Random isotopes in a harmonic square-kagome lattice: the zero-point energy

Atoms of mass 1 on the infinite square-kagome lattice (a square array of squares of A sites, whose facing sides form triangles with a shared tip B) have one displacement x each. An A site (2/3 of all) has 2 square bonds and 2 tip bonds, and a B site has 4 tip bonds. A bond costs ½K(x_i − x_j)², with K = 4 (square) and 1 (tip). Independently, with probability 2/3, each A atom has its mass multiplied by 2.
Bound the quantum ground-state energy per atom, e, with ħ = 1.

Bounds and ranges, including those in percent, are rounded outwards (lower ends down, upper ends up). Gaps and other percentages come from the printed bounds.

Let ξ = 1 or 1/2 be the factor on an A atom's inverse mass, so that ξ_k = ⟨ξᵏ⟩ = 2/3, 1/2, 5/12, 3/8. With D the force-constant matrix in mass-weighted coordinates, e = ½ tr √D per atom. This is 1.302190 to 1.302231 if every ξ = 1, and 1.015341 to 1.015371 if every ξ = 1/2. It is jointly concave in the ξ's and, as a trace norm, jointly convex in their square roots. By Jensen's inequality, the uniform crystal with ξ = 2/3 gives e ≤ 1.12233, and that with ξ = 0.6476 ≤ ⟨√ξ⟩² gives e ≥ 1.11077. With Φ the force constants, D has the spectrum of D′ = √Φ M⁻¹ √Φ, which is linear in the ξ's. Raising one ξ lowers D′^(−1/2), and with it the slope of e in any other, so e is also concave in the probability. Two pure domains thus give e ≥ 1/3 × 1.302190 + 2/3 × 1.015341 ≥ 1.11095.

At most μ₀ = 1 mode per atom can have ω > 0. The moments μ_k = tr Dᵏ per atom are sums over closed walks on the atoms. Staying has the weight 10/m on A and 4/m on B, and stepping along a bond −K/m. Using one A atom j times brings a factor ξ_j:
μ₁ = 4/3 + (20/3)ξ₁ = 52/9
μ₂ = 16/3 + (8/3)ξ₁ + (200/3)ξ₂ + (64/3)ξ₁² = 1348/27
μ₃ = 64/3 + 16ξ₁ + 40ξ₂ − 16ξ₁² + (2000/3)ξ₃ + 640ξ₁ξ₂ = 536
μ₄ = 256/3 + (256/3)ξ₁ + (656/3)ξ₂ − (232/3)ξ₁² + (1600/3)ξ₃ − 256ξ₁ξ₂ + (20000/3)ξ₄ + (25600/3)ξ₁ξ₃ + 4608ξ₂² + (2048/3)ξ₁²ξ₂ + (1024/3)ξ₁⁴ = 1602724/243

Now 2e sums ω over the modes, and μ_k sums ω²ᵏ. By Hölder's inequality, e ≤ ½√(μ₀μ₁) ≤ 1.2019 and e ≥ ½√(μ₁³/μ₂) ≥ 0.9827. Polynomials that are nonnegative for ω ≥ 0 and have no odd power beyond ω, summed over the modes, do better:
(ω − 2)²(ω − 3.5)²(ω² + 11ω + 37.25) = ω⁶ − 39.5ω⁴ + 850.3125ω² − 2329.25ω + 1825.25 ≥ 0, so 4658.5e ≤ 1825.25μ₀ + 850.3125μ₁ − 39.5μ₂ + μ₃, or e ≤ 1.1382.
ω(ω − 3)⁴(ω³ + 12ω² + 52.2ω + 86.4) = ω⁸ − 37.8ω⁶ + 567ω⁴ − 5103ω² + 6998.4ω ≥ 0, so 13996.8e ≥ 5103μ₁ − 567μ₂ + 37.8μ₃ − μ₄, or e ≥ 1.0603.

Such polynomials with n double roots need the moments up to μ_2n, and the best roots are Gauss nodes. The moments are exact, from an expansion in the fluctuations of ξ with the listed number of terms.
n | μ_2n/μ_(2n−1) | terms | e ≥ | e ≤ | gap/upper bound | seconds from n − 1 to n
2 | 12.3 | 123 | 1.075 | 1.137 | 5.5% | 0.003
3 | 14.0 | 449 | 1.090 | 1.122 | 2.9% | 0.005
4 | 14.8 | 1607 | 1.0979 | 1.1160 | 1.6% | 0.008
5 | 15.3 | 5468 | 1.1032 | 1.1138 | 0.95% | 0.02
6 | 15.7 | 18538 | 1.1073 | 1.1132 | 0.53% | 0.06
8 | 16.2 | 201931 | 1.10981 | 1.11259 | 0.25% | 0.7
10 | 16.6 | 2139021 | 1.11074 | 1.11220 | 0.13% | 10
The moments haven't caught up with the lower bound from uniform crystals, and 1.11095 ≤ e ≤ 1.11220.

The random mixture lies at most 0.12% above two pure domains. At other probabilities, with n = 9 or the domains for the lower bound:
probability | μ₁ | μ₂ | e ≥ | e ≤ | excess over domains
0.1 | 23/3 | 6659/75 | 1.27350 (domains) | 1.27424 | at most 0.058%
0.25 | 43/6 | 469/6 | 1.23047 (domains) | 1.23167 | at most 0.097%
0.5 | 19/3 | 61 | 1.15876 (domains) | 1.16026 | at most 0.13%
0.75 | 5.5 | 44.5 | 1.08705 (domains) | 1.08830 | at most 0.12%
0.9 | 5 | 34.92 | 1.04402 (domains) | 1.04484 | at most 0.078%